Casimir bounds for spins 1/2 on a triangular prism with all its sides capped

All 9 sites have spin s = 1/2. H = Σ J Sᵢ·Sⱼ over 21 bonds:
J = 4 on 1–4, 1–7, 1–9, 2–5, 2–7, 2–8, 3–6, 3–8, 3–9, 4–7, 4–9, 5–7, 5–8, 6–8, 6–9
J = 3 on 4–5, 4–6, 5–6
J = 2 on 1–2, 1–3, 2–3
Bound E₀, the lowest of its 512 energies, by splitting H into solvable pieces.

Bounds are rounded outwards (lower ones down, upper ones up). Gaps, the slack and its shares come from the printed numbers.

If H is a sum of pieces, E₀ is at least the sum of their lowest eigenvalues. S(A) sums the spins on the sites A, so S(A)² = Σ s(s+1) + 2Σ Sᵢ·Sⱼ. Two such spins of sizes a and b, coupled to c (written a ⊗ b → c), have S(A)·S(B) = [c(c+1) − a(a+1) − b(b+1)]/2. Images are under the 6 symmetries generated by (2 3)(5 6)(7 9) and (1 2)(4 5)(8 9).

Minimizing each bond, E₀ ≥ −3×2×(1/2)×(1/2 + 1) − 15×4×(1/2)×(1/2 + 1) − 3×3×(1/2)×(1/2 + 1) = −56.25. That would need S₁·S(2,3,4,7,9) = −5×0.75 = −3.75, below its minimum −1.75.

A star is a site with some of its neighbours. A linear program shares the couplings among stars:
  S₄·S(1,5,6,7,9) ≥ −(1/2)×(5/2 + 1) = −1.75; likewise S₅·S(2,4,6,7,8) and S₆·S(3,4,5,8,9)
  S₁·S(2,4,7,9) ≥ −(1/2)×(2 + 1) = −1.5 [6 images]
  0.5 S₄·S(1,5,7,9) ≥ −0.5×(1/2)×(2 + 1) = −0.75 [6 images]
  2 S₇·S(1,2,4,5) ≥ −2×(1/2)×(2 + 1) = −3; likewise S₈·S(2,3,5,6) and S₉·S(1,3,4,6)
Pairs in several pieces get their full J: 2×1 = 2 on 1–2; 3×1 + 2×0.5 = 4 on 1–4; 2 + 2×1 = 4 on 1–7; 2×1 + 2×0.5 = 3 on 4–5; 2 + 1 + 2×0.5 = 4 on 4–7 (and pairs equivalent by symmetry). So E₀ ≥ −3×1.75 − 6×1.5 − 6×0.75 − 3×3 = −27.75. No weights do better: ⟨Sᵢ·Sⱼ⟩ = −0.25 on 1–2, 1–3, 2–3, 4–5, 4–6, 5–6; −0.5 on 1–4, 2–5, 3–6; −0.375 on 1–7, 1–9, 2–7, 2–8, 3–8, 3–9, 4–7, 4–9, 5–7, 5–8, 6–8, 6–9 obeys all such inequalities at this energy. But it makes S(1,4,7)² = 2.25 + 2×(−0.5 − 2×0.375) = −0.25, below its minimum 0.75.

Adding triangles:
  S(1,2,7)² ≥ (1/2)×(3/2) = 0.75; likewise S(1,3,9)² and S(2,3,8)²
  S(1,4,7)² ≥ (1/2)×(3/2) = 0.75; likewise S(1,4,9)², S(2,5,7)², S(2,5,8)², S(3,6,8)² and S(3,6,9)²
  0.5 S(4,5,6)² ≥ 0.5×(1/2)×(3/2) = 0.375
  S(4,5,7)² ≥ (1/2)×(3/2) = 0.75; likewise S(4,6,9)² and S(5,6,8)²
Pairs in several pieces get their full J: 2×2 = 4 on 1–4, 1–7, 4–7; 2 + 1 = 3 on 4–5 (and pairs equivalent by symmetry). Subtract the squares' s(s+1) terms, 37.5×0.75 = 28.125. So E₀ ≥ 3×0.75 + 6×0.75 + 0.375 + 3×0.75 − 28.125 = −18.75. Bicliques such as S(1,5)·S(2,4,7) gain nothing.

S(A)², S(B)² and S(A)·S(B) commute, so mixed pieces are solvable too, bonded or not:
  (17/50) S(1,4,7)·S(2,3,5,6,8,9) + (9/25) S(1,4,7)² + (17/100) S(2,3,5,6,8,9)² is least at 1/2 ⊗ 1 → 1/2: (17/50)×(−1) + (9/25)×(3/4) + (17/100)×2 = 27/100 [6 images]
  −(21/100) S₁·S(2,5,6,8) + (11/200) S(2,5,6,8)² is least at 1/2 ⊗ 0 → 1/2: −(21/100)×0 + (11/200)×0 = 0 [6 images]
  (14/25) S₇·S(1,2,4,5) + (3/40) S(1,2,4,5)² is least at 1/2 ⊗ 1 → 1/2: (14/25)×(−1) + (3/40)×2 = −41/100 [3 images]
  −(34/25) S₇·S(3,6,8,9) + (17/50) S(3,6,8,9)² is least at 1/2 ⊗ 1 → 3/2: −(34/25)×(1/2) + (17/50)×2 = 0 [3 images]
  −(13/50) S₁·S(5,6,8) + (3/50) S(5,6,8)² is least at 1/2 ⊗ 1/2 → 1: −(13/50)×(1/4) + (3/50)×(3/4) = −1/50 [3 images]
  −(17/25) S₄·S(2,3,8) + (23/200) S(2,3,8)² is least at 1/2 ⊗ 1/2 → 1: −(17/25)×(1/4) + (23/200)×(3/4) = −67/800 [3 images]
  −(47/50) S₁·S(5,6) + (47/200) S(5,6)² is least at 1/2 ⊗ 1 → 3/2: −(47/50)×(1/2) + (47/200)×2 = 0 [3 images]
Pairs in several pieces get their full J: 6×17/50 + 23/100 + 3/20 − 2×21/100 = 2 on 1–2; 2×18/25 + 17/25 + 4×17/50 + 2×3/20 + 2×11/100 = 4 on 1–4; 6×17/50 + 3/20 + 11/100 − 2×21/100 − 13/50 − 17/25 − 47/50 = 0 on 1–5; 18/25 + 17/25 + 14/25 + 5×17/50 + 23/100 + 11/100 = 4 on 1–7; 6×17/50 − 2×21/100 − 13/50 − 34/25 = 0 on 1–8; 47/100 + 6×17/50 + 3/20 + 3/25 + 2×11/100 = 3 on 4–5; 18/25 + 17/25 + 14/25 + 5×17/50 + 3/25 + 2×11/100 = 4 on 4–7; 6×17/50 − 17/25 − 34/25 = 0 on 4–8; 17/25 + 6×17/50 − 2×34/25 = 0 on 7–8 (and pairs equivalent by symmetry). Subtract the squares' s(s+1) terms, (4377/200)×(3/4) = 13131/800. So E₀ ≥ 6×27/100 − 3×41/100 − 3×1/50 − 3×67/800 − 13131/800 = −3267/200.

Any state's mean energy bounds E₀ from above. A collinear state with 2, 3, 4, 5 down frustrates 1–7, 1–9, 2–3, 2–5, 4–5, 6–8, 6–9 and gives −10×1 − 2×0.75 − 2×0.5 + 0.5 + 0.75 + 5×1 = −6.25. In a coupled state Sᵢ acts as gᵢS(A) (projection theorem), with g = 1 at first. Joining A to B adds the energy K times the product S(A)·S(B), where K = Σ J gᵢgⱼ over the bonds between them:
  Align S(2,6) to 1: g = 1/2.
  Align S(3,5) to 1: g = 1/2.
  Align S(7,9) to 1: g = 1/2.
  S₄ with S(7,9), 1/2 ⊗ 1 → 1/2: product (0.75 − 0.75 − 2)/2 = −1, K = 2×4×(1/2) = 4, energy −4; g scales by (0.75 − 1)/0.75 = −1/3 and 4/3.
  S(2,6) with S(3,5), 1 ⊗ 1 → 1: product (2 − 2 − 2)/2 = −1, K = 2×(1/2)×(1/2) + 2×4×(1/2)×(1/2) + 3×(1/2)×(1/2) = 3.25, energy −3.25; g scales by 1/2 and 1/2.
  S(2,3,5,6) with S₈, 1 ⊗ 1/2 → 1/2: product (0.75 − 2 − 0.75)/2 = −1, K = 4×4×(1/4) = 4, energy −4; g scales by (2 − 1)/0.75 = 4/3 and −1/3.
  S₁ with S(2,3,5,6,8), 1/2 ⊗ 1/2 → 1: product (2 − 0.75 − 0.75)/2 = 0.25, K = 2×2×(1/3) = 4/3, energy 1/3; g scales by 1/2 and 1/2.
  S(1,2,3,5,6,8) with S(4,7,9), 1 ⊗ 1/2 → 1/2: product (0.75 − 2 − 0.75)/2 = −1, K = 4×(−1/3)×(1/2) + 2×4×(1/2)×(2/3) + 4×4×(1/6)×(2/3) + 2×3×(−1/3)×(1/6) = 31/9, energy −31/9.
So E₀ ≤ −2×4 − 3.25 + 1/3 − 31/9 = −517/36, with S = 1/2.

method | certified E₀ | relative gap to −15.094
21 bonds | ≥ −56.250 | 273%
+ 189 stars | ≥ −27.750 | 84%
+ 14 triangles | ≥ −18.750 | 24%
+ 30 bicliques | ≥ −18.750 | 24%
27 pieces as above | ≥ −16.335 | 8.2%
best mixed pieces found (<0.1 s) | ≥ −16.302 | 8.0%
SDP, ⟨O†O⟩ ≥ 0 for O linear in the spins (9 moments, <0.1 s) | ≥ −24.066 | 59%
SDP, O quadratic (81 moments, 0.1 s) | ≥ −16.651 | 10%
collinear | ≤ −6.250 | 59%
coupled | ≤ −14.361 | 4.9%
diagonalization (blocks ≤ 48, <0.1 s) | −15.095 to −15.094 | 0

Uncertified ⟨Sᵢ·Sⱼ⟩, averaged over images, in one of the degenerate ground states (coupled state in brackets): 0.031 (−0.028) on 1–2, −0.076 (−0.111) on 1–4, −0.312 (−0.231) on 1–7, −0.118 (−0.046) on 4–5, −0.243 (−0.287) on 4–7. The last split's slack, −15.094 + 16.335 = 1.241, divides among its pieces by how far their means in that state (from unrounded correlations) exceed their minima:
piece | mean | minimum | share with images
0.34 S(1,4,7)·S(2,3,5,6,8,9) + 0.36 S(1,4,7)² + 0.17 S(2,3,5,6,8,9)² | 0.315 | 0.27 | 22%
−1.36 S₇·S(3,6,8,9) + 0.34 S(3,6,8,9)² | 0.085 | 0 | 21%
−0.94 S₁·S(5,6) + 0.235 S(5,6)² | 0.071 | 0 | 17%
−0.21 S₁·S(2,5,6,8) + 0.055 S(2,5,6,8)² | 0.028 | 0 | 14%
−0.68 S₄·S(2,3,8) + 0.115 S(2,3,8)² | −0.028 | −67/800 | 13%
−0.26 S₁·S(5,6,8) + 0.06 S(5,6,8)² | 0.020 | −0.02 | 10%
0.56 S₇·S(1,2,4,5) + 0.075 S(1,2,4,5)² | −0.396 | −0.41 | 3%

Diagonalization finds S = 1/2 for the ground state. It puts other total spins, led by 3/2, above −11.372, so at least 3.722 higher.